Temple and Schur bounds for Ni₃Cu as a centred triangle

Site 1 is Cu²⁺ (s = 1/2); sites 2, 3, 4 are Ni²⁺ (s = 1). H = Σ J Sᵢ·Sⱼ over 6 bonds (model values, cm⁻¹):
J = 45 on 1–4
J = 40 on 1–2, 1–3
J = −8 on 2–3, 2–4, 3–4
Bound E(S), the lowest energy of total spin S, and find the ground state's spin.

Bounds are rounded outwards (lower ones down, upper ones up), and the squared elements w and the terms of Schur's sum are rounded up. Errors and differences come from the printed numbers.

With S(…) summing spins, H is H₀ = −8 S₂·S₄ − 8 S(2,4)·S₃ + 40 S₁·S(2,3,4) plus V = 5 S₁·S₄. If S(2,4) and S(2,3,4) have spins a and b, H₀ has Kambe's levels ε = −24 b(b+1) + 20 S(S+1) + 9. Also 5 S₁·S₄ ≥ −5×(1/2)×(1 + 1) = −5.

By Weyl, a sector's nth level is at least its nth ε − 5; ρ is this bound for n = 2. Its first Kambe state has ⟨H⟩ = η ≥ E, where each bond of V adds J × projection factors × the dot product of the groups it joins. V's squared elements w to other states follow from 6j symbols, and only nonzero ones are listed. Temple gives E ≥ η − Σw/(ρ − η) if η < ρ. The Schur complement gives E ≥ L if L < ρ and Σ w/(ε − 5 − L) ≤ η − L.

S = 5/2, 3 multiplets: (a, b) = (2, 3) at ε = −104, (1, 2) at 40, (2, 2) at 40.
  η = −104 + 5×(1/3)×(−2) = −322/3, between −107.3333334 and −107.3333333, and ρ = 35.
  To (1, 2) at 40: w = 5²×7/24 < 7.29167
  To (2, 2) at 40: w = 5²×7/72 < 2.43056
  Temple: E ≥ −107.3333334 − 9.72223/142.3333333 ≥ −107.4017.
  Schur: L = −107.4017 works, as 7.29167/142.4017 + 2.43056/142.4017 ≤ 0.051205 + 0.0170684 = 0.0682734 ≤ 0.0683666.

S = 3/2, 5 multiplets: (a, b) = (1, 2) at ε = −60, (2, 2) at −60, (0, 1) at 36, (1, 1) at 36, …
  η = −60 + 5×(1/4)×(−3/2) = −61.875. The lowest ε is degenerate, so Weyl's E ≥ −65 stands.

Diagonalization certifies −107.398922 ≤ E(5/2) ≤ −107.398921. Errors from that upper end, relative to η − E ≈ −107.3333333 + 107.398921 = 0.0655877, with Schur and Ritz keeping the lowest Kambe states exactly:
  Weyl: ≥ −109 (2441%)
  Temple: ≥ −107.4017 (4.2%)
  1 state: ≥ −107.4017 (4.2%), ≤ −107.3333333 (100%)
With the true second level, about 40.899, in place of ρ, Temple's formula would give −107.3333333 − 9.72223/148.2323333 ≈ −107.398921, an error of <0.01%.

For other spins Weyl gives E(1/2) ≥ −29 from (0, 1), E(7/2) ≥ 31 from (2, 3). So S = 5/2 is lowest, by between −65 + 107.398921 = 42.398921 and −61.875 + 107.398922 = 45.523922 cm⁻¹.